The cost of spin 29/2 in Hg⁵¹⁺

In atomic units and in the continuum, 29 electrons around a fixed charge 80 have H = Σ (pᵢ²/2 − 80/rᵢ) + Σ 1/rᵢⱼ, with 406 pairs. E is the lowest energy, and E′ the lowest with 29 spins up and 0 down (total spin 29/2). Bound Δ = E′ − E.

Final and intermediate bounds are rounded outwards (lower ones down, upper ones up), with their coefficients rounded in the safe direction. Percentages come from the printed numbers.

1. Bare shells. Each spin has n² places at −3200/n². Freely filled, the shells hold 2, 8, 18, 1. At spin 29/2 they hold 1, 4, 9, 15 up. Without repulsion,
E ≥ −3200·(2 + 8/4 + 18/9 + 1/16) = −19400,
E′ ≥ −3200·(1 + 4/4 + 9/9 + 15/16) = −12600.

2. Screened shells. Let v = δ/(e^(δr) − 1). Lowering the centrifugal 1/r² to v² + δv makes −80v solvable (Eckart), with levels −(80/n − nδ/2)²/2 for all ℓ < n. Once n²δ ≥ 160 a level counts as 0, which is higher. The two fillings give at least
S = −(80 − δ/2)² − 4(40 − δ)² − 9(80/3 − 3δ/2)² = −19200 + 1120δ − 49δ²/2, if δ ≥ 10, which unbinds n = 4 and leaves 1 of the 29 at zero energy;
S′ = −(1/2)(80 − δ/2)² − 2(40 − δ)² − (9/2)(80/3 − 3δ/2)² − (15/2)(20 − 2δ)² = −12600 + 1160δ − 169δ²/4.
A cloud with potential Q(1/r − v) turns p²/2 − 80/r into Q/80 of the screened operator plus 1 − Q/80 of the bare one, and each is filled separately.

3. Onsager's inequality. The kernel (1 − e^(−μr))/r < 1/r is positive definite, and completing its square about a potential u(r)/r with u(0) = 0 gives Σ 1/rᵢⱼ ≥ Σ u(rᵢ)/rᵢ − ½∫(u′² + u″²/μ²)dr − 29μ/2. For u = Q(1 − rv) the integral term is Q²(δ + δ³/(5μ²))(15 − π²)/36, and (15 − π²)/36 < 1/7. Here and below, the rows show each energy's best Q from a scan of integers, and one other.
Q = 29, μ = 1.5δ: E ≥ (29/80)S − (51/80)·19400 − (841/7 + 841/(35·1.5²) + 29·1.5/2)δ ≥ −19328 + 253.4δ − 8.882δ², at least −17522 for δ = 14.
Q = 32, μ = 1.6δ: E ≥ (2/5)S − (3/5)·19400 − (1024/7 + 1024/(35·1.6²) + 29·1.6/2)δ ≥ −19320 + 267.0δ − 9.8δ², at least −17503 for δ = 14.
Q = 29, μ = 1.5δ: E′ ≥ (29/80)S′ − (51/80)·12600 − (841/7 + 841/(35·1.5²) + 29·1.5/2)δ ≥ −12600 + 267.9δ − 15.32δ², at least −11429 for δ = 8.7.
Q = 33, μ = 1.6δ: E′ ≥ (33/80)S′ − (47/80)·12600 − (1089/7 + 1089/(35·1.6²) + 29·1.6/2)δ ≥ −12600 + 287.5δ − 17.43δ², at least −11415 for δ = 8.2.

4. Trial states. For this bound, take the fillings 1s² 2p⁶ 2s² 3d¹⁰ 3s² 3p⁶ 4s¹ and 1s¹ 2p³ 2s¹ 3d⁵ 3s¹ 3p³ 4f⁷ 4s¹ 4p³ 4d⁴, which needn't be the atom's own. Average over determinants and drop exchange. By Newton's theorem each pair repels by at most ⟨1/r⟩ of its later member, so each subshell sees a point charge Z* and can be hydrogenic. Within a nodeless one there is a further factor 1 − C(4n, 2n)/16ⁿ, at most 5/8 for 1s, 0.73 for 2p, 0.78 for 3d and 0.81 for 4f. Some combination of hydrogenic 3d and 4d is orthogonal to the 3d already chosen, and serves as 4d with energy at most −Z*²/32; likewise for 2s, 3s, 3p, 4s and 4p.
1s²: Z* = 80 − 5/16 = 79.6875, energy −2·79.6875²/2 ≤ −6350
2p⁶: Z* = 80 − 2 − 2.5·0.73 = 76.175, energy −6·76.175²/8 ≤ −4351
2s²: Z* = 80 − 8 − 0.5 = 71.5, energy −2·71.5²/8 ≤ −1278
3d¹⁰: Z* = 80 − 10 − 4.5·0.78 = 66.49, energy −10·66.49²/18 ≤ −2456
3s²: Z* = 80 − 20 − 0.5 = 59.5, energy −2·59.5²/18 ≤ −393
3p⁶: Z* = 80 − 22 − 2.5 = 55.5, energy −6·55.5²/18 ≤ −1026
4s¹: Z* = 80 − 28 = 52, energy −52²/32 ≤ −84
The sum gives E ≤ −15938.
1s¹ (1↑, 0↓): Z* = 80, energy −80²/2 = −3200
2p³ (3↑, 0↓): Z* = 80 − 1 − 0.73 = 78.27, energy −3·78.27²/8 ≤ −2297
2s¹ (1↑, 0↓): Z* = 80 − 4 = 76, energy −76²/8 = −722
3d⁵ (5↑, 0↓): Z* = 80 − 5 − 2·0.78 = 73.44, energy −5·73.44²/18 ≤ −1498
3s¹ (1↑, 0↓): Z* = 80 − 10 = 70, energy −70²/18 ≤ −272
3p³ (3↑, 0↓): Z* = 80 − 11 − 1 = 68, energy −3·68²/18 ≤ −770
4f⁷ (7↑, 0↓): Z* = 80 − 14 − 3·0.81 = 63.57, energy −7·63.57²/32 ≤ −884
4s¹ (1↑, 0↓): Z* = 80 − 21 = 59, energy −59²/32 ≤ −108
4p³ (3↑, 0↓): Z* = 80 − 22 − 1 = 57, energy −3·57²/32 ≤ −304
4d⁴ (4↑, 0↓): Z* = 80 − 25 − 1.5 = 53.5, energy −4·53.5²/32 ≤ −357
The sum gives E′ ≤ −10412.

Result: Δ ≥ 15938 − 11415 = 4523 and Δ ≤ 17503 − 10412 = 7091. So the ground state of Hg⁵¹⁺ has spin at most 27/2. The bare shells already prove this, with Δ ≥ 3338. The interval from 4523 to 7091 is 37.8% as wide as the bare value of Δ, which step 1 puts at 19400 − 12600 = 6800. A numerical mean field gives −16474 and −10794, so Δ ≈ 5680 (uncertified).

Second case. The cost of spin 27/2 in Mo¹³⁺. 29 electrons around a fixed charge 42 have H = Σ (pᵢ²/2 − 42/rᵢ) + Σ 1/rᵢⱼ, with 406 pairs. E is the lowest energy, and E′ the lowest with 28 spins up and 1 down (total spin at least 27/2).

1. Bare shells. Each spin has n² places at −882/n². Freely filled, the shells hold 2, 8, 18, 1. At spin 27/2 they hold 1, 4, 9, 14 up and 1 down. Without repulsion,
E ≥ −882·(2 + 8/4 + 18/9 + 1/16) = −42777/8 ≥ −5348,
E′ ≥ −882·(2 + 4/4 + 9/9 + 14/16) = −17199/4 ≥ −4300.

2. Screened shells. The two fillings give at least
S = −(42 − δ/2)² − 4(21 − δ)² − 9(14 − 3δ/2)² = −5292 + 588δ − 49δ²/2, if δ ≥ 21/4, which unbinds n = 4 and leaves 1 of the 29 at zero energy;
S′ = −(42 − δ/2)² − 2(21 − δ)² − (9/2)(14 − 3δ/2)² − 7(21/2 − 2δ)² = −17199/4 + 609δ − 323δ²/8.

3. Onsager's inequality. The kernel (1 − e^(−μr))/r < 1/r is positive definite, and completing its square about a potential u(r)/r with u(0) = 0 gives Σ 1/rᵢⱼ ≥ Σ u(rᵢ)/rᵢ − ½∫(u′² + u″²/μ²)dr − 29μ/2.
Q = 29, μ = 1.5δ: E ≥ (29/42)S − (13/42)·5348 − (841/7 + 841/(35·1.5²) + 29·1.5/2)δ ≥ −5310 + 253.4δ − 16.92δ², at least −4362 for δ = 7.5.
Q = 33, μ = 1.6δ: E ≥ (11/14)S − (3/14)·5348 − (1089/7 + 1089/(35·1.6²) + 29·1.6/2)δ ≥ −5304 + 271.0δ − 19.25δ², at least −4351 for δ = 7.
Q = 29, μ = 1.5δ: E′ ≥ (29/42)S′ − (13/42)·4300 − (841/7 + 841/(35·1.5²) + 29·1.5/2)δ ≥ −4300 + 267.9δ − 27.88δ², at least −3657 for δ = 4.8.
Q = 33, μ = 1.6δ: E′ ≥ (11/14)S′ − (3/14)·4300 − (1089/7 + 1089/(35·1.6²) + 29·1.6/2)δ ≥ −4300 + 287.5δ − 31.73δ², at least −3649 for δ = 4.5.

4. Trial states.
1s²: Z* = 42 − 5/16 = 41.6875, energy −2·41.6875²/2 ≤ −1737
2p⁶: Z* = 42 − 2 − 2.5·0.73 = 38.175, energy −6·38.175²/8 ≤ −1092
2s²: Z* = 42 − 8 − 0.5 = 33.5, energy −2·33.5²/8 ≤ −280
3d¹⁰: Z* = 42 − 10 − 4.5·0.78 = 28.49, energy −10·28.49²/18 ≤ −450
3s²: Z* = 42 − 20 − 0.5 = 21.5, energy −2·21.5²/18 ≤ −51
3p⁶: Z* = 42 − 22 − 2.5 = 17.5, energy −6·17.5²/18 ≤ −102
4s¹: Z* = 42 − 28 = 14, energy −14²/32 ≤ −6.1
The sum is −3718.1, and rounding up, E ≤ −3718.
1s²: Z* = 42 − 5/16 = 41.6875, energy −2·41.6875²/2 ≤ −1737
2p³ (3↑, 0↓): Z* = 42 − 2 − 0.73 = 39.27, energy −3·39.27²/8 ≤ −578
2s¹ (1↑, 0↓): Z* = 42 − 5 = 37, energy −37²/8 ≤ −171
3d⁵ (5↑, 0↓): Z* = 42 − 6 − 2·0.78 = 34.44, energy −5·34.44²/18 ≤ −329
3s¹ (1↑, 0↓): Z* = 42 − 11 = 31, energy −31²/18 ≤ −53
3p³ (3↑, 0↓): Z* = 42 − 12 − 1 = 29, energy −3·29²/18 ≤ −140
4f⁷ (7↑, 0↓): Z* = 42 − 15 − 3·0.81 = 24.57, energy −7·24.57²/32 ≤ −132
4s¹ (1↑, 0↓): Z* = 42 − 22 = 20, energy −20²/32 ≤ −12
4p³ (3↑, 0↓): Z* = 42 − 23 − 1 = 18, energy −3·18²/32 ≤ −30
4d³ (3↑, 0↓): Z* = 42 − 26 − 1 = 15, energy −3·15²/32 ≤ −21
The sum gives E′ ≤ −3203.

Result: Δ ≥ 3718 − 3649 = 69 and Δ ≤ 4351 − 3203 = 1148. So the ground state of Mo¹³⁺ has spin at most 25/2. The bare shells alone give Δ ≥ −582, so the proof needs the screening. The interval from 69 to 1148 is 103% as wide as the bare value of Δ, which step 1 puts at 5348 − 4300 = 1048. A numerical mean field gives −3919 and −3345, so Δ ≈ 574 (uncertified).